Bounds on the magnetization curve of the spin-1/2 Heisenberg antiferromagnet on the bilayer square lattice, J = (1, 3/4)

Spins 1/2 sit on the infinite bilayer square lattice. Its 2D cell has two sites (A1, A2), and A1(1,0) is A1 shifted by (1,0) cells. Each cell's five bonds form two symmetry classes:
class 1, J₁ = 1: A1–A1(1,0), A1–A1(0,1), A2–A2(1,0), A2–A2(0,1) (in a layer, making separate nets)
class 2, J₂ = 3/4: A1–A2 (rungs, making dimers)
H = Σ J Sᵢ·Sⱼ − h Σ Sᶻᵢ counts each bond once, with ħ = 1. Bound the ground-state energy per site e at every h ≥ 0, and the field h* at which all spins become polarized.

Decimal bounds and ranges are rounded outwards (lower ends down, upper ends up). Gaps and the trial energy's size come from the rounded bounds.

Let c₁, c₂ be the mean of ⟨S·S⟩ over each class, and m that of ⟨Sᶻ⟩. Then e = 2c₁ + (3/8)c₂ − hm. A piece with total spin T has Tᶻ ≤ T, so any rising line under its levels, plotted against T, is an operator inequality in Tᶻ. Averaged over the piece's symmetry copies, it holds for these means in any state. S₁, S₂, … are a piece's spins as listed, and a sum of spins shares its letter with its quantum number.

The bond A1–A1(1,0) has levels −3/4, 1/4 at T = 0, 1, so c₁ ≥ max[−3/4, 2m − 3/4].
The bond A1–A2 likewise gives c₂ ≥ max[−3/4, 2m − 3/4].
(a) On the five-arm star {A1, A2, A1(1,0), A1(−1,0), A1(0,1), A1(0,−1)}, K = S₂+…+S₆ and T = S₁+K give S₁·K = (1/2)T(T+1) − (1/2)K(K+1) − 3/8. Its lowest level for each T is −3/4, −5/4, −7/4, 5/4 at T = 0, 1, 2, 3, and Tᶻ averages to 6m. So
  4c₁ + c₂ ≥ max[−7/4, 18m − 31/4].
(b) On the square {A1, A1(1,1), A1(1,0), A1(0,1)} (opposite corners first), K = S₁+S₂, L = S₃+S₄ and T = K+L give K·L = (1/2)T(T+1) − (1/2)L(L+1) − (1/2)K(K+1). Its lowest level for each T is −2, −1, 1 at T = 0, 1, 2, and Tᶻ averages to 4m. So
  4c₁ ≥ max[−2, 4m − 2, 8m − 3].

Minimizing e under these, with c₁ ≤ 1/4, c₂ ≤ 1/4 and |m| ≤ 1/2, gives a broken line:
h | optimal c₁, c₂ | optimal m | e ≥
0 to 1/2 | −1/2, 1/4 | 0 | −29/32
1/2 to 11/4 | −1/3, −5/12 | 1/6 | −79/96 − (1/6)h
11/4 to 19/4 | −1/4, −1/4 | 1/4 | −19/32 − (1/4)h
above 19/4 | 1/4, 1/4 | 1/2 | 19/32 − (1/2)h
As e is concave in h, and its slope is at least −1/2, only the corners need proof, each by a positive combination of the inequalities:
  h = 0: e = (1/8)(−c₂) + (1/2)(4c₁ + c₂) ≥ −1/32 − 7/8 = −29/32
  h = 1/2: e = (3/8)(4c₁ + c₂) + (1/2)(c₁ − m) ≥ −21/32 − 1/4 = −29/32
  h = 11/4: e = (3/8)(c₂ − 2m) + 2(c₁ − m) ≥ −9/32 − 1 = −41/32
  h = 19/4: e = 2(c₁ − 2m) + (3/8)(c₂ − 2m) ≥ −3/2 − 9/32 = −57/32

Trial states give upper bounds. In the cone state the spins have azimuth 0° at A1, 180° at A2, advancing by 180° and 180° per cell along the axes, and one polar angle θ. So e ≤ −(19/32) sin²θ + (19/32) cos²θ − (1/2)h cos θ, which is least at cos θ = (4/19)h, up to 1.
State 1 has all spins up: c₁ = 1/4, c₂ = 1/4 and m = 1/2, so e ≤ 19/32 − (1/2)h.

The pieces are added one at a time below. Gaps are relative to 0.593, the size of the trial energy at h = 0. The last column is what the inequalities allow once e is at most the trial energy, before that is rounded.
h | e ≥ from bonds | with (a) | with (b) | e ≤ | gap | m over its saturated value
0 | −1.782 | −0.907 | −0.907 | −0.593 (cone) | 53% | ≤ 0.50
1 | −1.782 | −1.032 | −0.990 | −0.646 (cone) | 58% | ≤ 0.61
2 | −1.782 | −1.232 | −1.157 | −0.804 (cone) | 60% | ≤ 0.72
3 | −1.782 | −1.432 | −1.344 | −1.067 (cone) | 47% | 0.12 to 0.82
4 | −1.782 | −1.632 | −1.594 | −1.435 (cone) | 27% | 0.30 to 0.93

Above h = 19/4 the lower bound equals the polarized state's energy, so h* ≤ 19/4 = 4.75. The cone is lower than that state up to h = 19/4. So h* = 19/4 exactly.